Anticommutators of three-fermion operators for the Hubbard model on a graph of seven sites and eight bonds

The number of electrons is free. H is the hopping below for each spin, plus U(n↑ − ½)(n↓ − ½) on each site. Enclose the lowest eigenvalue E₀ for
  (a) the hopping (−4c₁†c₂ − 4c₂†c₃ − 4c₂†c₄ − 2c₂†c₅ − 3c₃†c₆ − 3c₄†c₇ − 2c₅†c₆ − 2c₅†c₇ + h.c.), with U = 8, 8, 32, 32, 32, 8, 8 site by site
  (b) the hopping (−4c₁†c₂ − 2c₂†c₃ − 2c₂†c₄ − 2c₂†c₅ − 3c₃†c₆ − 3c₄†c₇ − 3c₅†c₆ − 3c₅†c₇ + h.c.), with U = 16, 8, 8, 8, 8, 8, 8 site by site
  (c) the hopping (−3c₁†c₂ − 2c₂†c₃ − 2c₂†c₄ − 2c₂†c₅ − 2c₃†c₆ − 2c₄†c₇ − 3c₅†c₆ − 3c₅†c₇ + h.c.), with U = 32
  (d) the hopping (−3c₁†c₂ − 4c₂†c₃ − 4c₂†c₄ − c₂†c₅ − 3c₃†c₆ − 3c₄†c₇ − 4c₅†c₆ − 4c₅†c₇ + h.c.), with U = 8

Bounds are rounded outwards (lower ones down, upper ones up). Percentages come from the rounded numbers as printed.

(a) For the annihilator χ of one site and spin, let ζ = 2n − 1 for the opposite spin there. Let η be (U/8)ζχ plus each neighbour's annihilator times a share of that bond's hopping. Then η†η + ηη† is the number r², the sum of the squared coefficients. With A = rχ + η and B = rχ − η, A†A + BB† = 2r(r + K), where K is the site's shares of the bonds plus half its interaction. So K ≥ −r. Take
  at c₁, η = ζc₁ − c₂, r² = 1 + 1 = 2
  at c₂, η = ζc₂ − 3c₁ − 2c₃ − 2c₄ − c₅, r² = 1 + 9 + 4 + 4 + 1 = 19
  at c₃, η = 4ζc₃ − 2c₂ − (5/2)c₆, r² = 16 + 4 + 25/4 = 105/4
  at c₄, η = 4ζc₄ − 2c₂ − (5/2)c₇, r² = 16 + 4 + 25/4 = 105/4
  at c₅, η = 4ζc₅ − c₂ − (3/2)c₆ − (3/2)c₇, r² = 16 + 1 + 9/4 + 9/4 = 43/2
  at c₆, η = ζc₆ − (1/2)c₃ − (1/2)c₅, r² = 1 + 1/4 + 1/4 = 3/2
  at c₇, η = ζc₇ − (1/2)c₄ − (1/2)c₅, r² = 1 + 1/4 + 1/4 = 3/2
Each bond's two shares add up to its hopping, so H is the sum of the K over sites and spins, and E₀ ≥ −2(√2 + √19 + √105/2 + √105/2 + √86/2 + √6/2 + √6/2) = −2√2 − 2√6 − 2√19 − √86 − 2√105 ≥ −46.2128.

For an upper bound, use a product of dimers, between which hopping has mean 0. A dimer with hopping t and repulsions U and U′ has the ground-state energy −√(4t² + (U + U′)²/16), and a lone electron has −U/4. Take the dimers 1–2, 3–6 and 4–7, and one electron on each remaining site. Then E₀ ≤ −√(64 + 16) − √(36 + 100) − √(36 + 100) − 8 = −8 − 4√5 − 4√34 ≤ −40.2680.

Hence −46.2128 ≤ E₀ ≤ −40.2680, a gap of 72% of the trial energy's depth below the level of separate atoms (at −32).

(b) Take
  at c₁, η = 2ζc₁ − 2c₂, r² = 4 + 4 = 8
  at c₂, η = ζc₂ − 2c₁ − (3/2)c₃ − (3/2)c₄ − c₅, r² = 1 + 4 + 9/4 + 9/4 + 1 = 21/2
  at c₃, η = ζc₃ − (1/2)c₂ − c₆, r² = 1 + 1/4 + 1 = 9/4
  at c₄, η = ζc₄ − (1/2)c₂ − c₇, r² = 1 + 1/4 + 1 = 9/4
  at c₅, η = ζc₅ − c₂ − (3/2)c₆ − (3/2)c₇, r² = 1 + 1 + 9/4 + 9/4 = 13/2
  at c₆, η = ζc₆ − 2c₃ − (3/2)c₅, r² = 1 + 4 + 9/4 = 29/4
  at c₇, η = ζc₇ − 2c₄ − (3/2)c₅, r² = 1 + 4 + 9/4 = 29/4
So E₀ ≥ −2(2√2 + √42/2 + 3/2 + 3/2 + √26/2 + √29/2 + √29/2) = −6 − 4√2 − √26 − 2√29 − √42 ≥ −34.0070.

Take the dimers 1–2, 3–6 and 4–7, and one electron on each remaining site. Then E₀ ≤ −√(64 + 36) − √(36 + 16) − √(36 + 16) − 2 = −12 − 4√13 ≤ −26.4222.

Hence −34.0070 ≤ E₀ ≤ −26.4222, a gap of 73% of the trial energy's depth below the level of separate atoms (at −16).

(c) Take
  at c₁, η = 4ζc₁ − (3/2)c₂, r² = 16 + 9/4 = 73/4
  at c₂, η = 4ζc₂ − (3/2)c₁ − c₃ − c₄ − c₅, r² = 16 + 9/4 + 1 + 1 + 1 = 85/4
  at c₃, η = 4ζc₃ − c₂ − c₆, r² = 16 + 1 + 1 = 18
  at c₄, η = 4ζc₄ − c₂ − c₇, r² = 16 + 1 + 1 = 18
  at c₅, η = 4ζc₅ − c₂ − (3/2)c₆ − (3/2)c₇, r² = 16 + 1 + 9/4 + 9/4 = 43/2
  at c₆, η = 4ζc₆ − c₃ − (3/2)c₅, r² = 16 + 1 + 9/4 = 77/4
  at c₇, η = 4ζc₇ − c₄ − (3/2)c₅, r² = 16 + 1 + 9/4 = 77/4
So E₀ ≥ −2(√73/2 + √85/2 + 3√2 + 3√2 + √86/2 + √77/2 + √77/2) = −12√2 − √73 − 2√77 − √85 − √86 ≥ −61.5577.

Take the dimers 1–2, 3–6 and 5–7, and one electron on each remaining site. Then E₀ ≤ −√(36 + 256) − √(16 + 256) − √(36 + 256) − 8 = −8 − 4√17 − 4√73 ≤ −58.6684.

Hence −61.5577 ≤ E₀ ≤ −58.6684, a gap of 108% of the trial energy's depth below the level of separate atoms (at −56).

(d) Take
  at c₁, η = ζc₁ − (1/2)c₂, r² = 1 + 1/4 = 5/4
  at c₂, η = ζc₂ − (5/2)c₁ − 3c₃ − 3c₄ − (1/2)c₅, r² = 1 + 25/4 + 9 + 9 + 1/4 = 51/2
  at c₃, η = ζc₃ − c₂ − (3/2)c₆, r² = 1 + 1 + 9/4 = 17/4
  at c₄, η = ζc₄ − c₂ − (3/2)c₇, r² = 1 + 1 + 9/4 = 17/4
  at c₅, η = ζc₅ − (1/2)c₂ − 2c₆ − 2c₇, r² = 1 + 1/4 + 4 + 4 = 37/4
  at c₆, η = ζc₆ − (3/2)c₃ − 2c₅, r² = 1 + 9/4 + 4 = 29/4
  at c₇, η = ζc₇ − (3/2)c₄ − 2c₅, r² = 1 + 9/4 + 4 = 29/4
So E₀ ≥ −2(√5/2 + √102/2 + √17/2 + √17/2 + √37/2 + √29/2 + √29/2) = −√5 − 2√17 − 2√29 − √37 − √102 ≥ −37.4349.

Take the dimers 2–4, 3–6 and 5–7, and one electron on each remaining site. Then E₀ ≤ −√(64 + 16) − √(36 + 16) − √(64 + 16) − 2 = −2 − 8√5 − 2√13 ≤ −27.0996.

Hence −37.4349 ≤ E₀ ≤ −27.0996, a gap of 79% of the trial energy's depth below the level of separate atoms (at −14).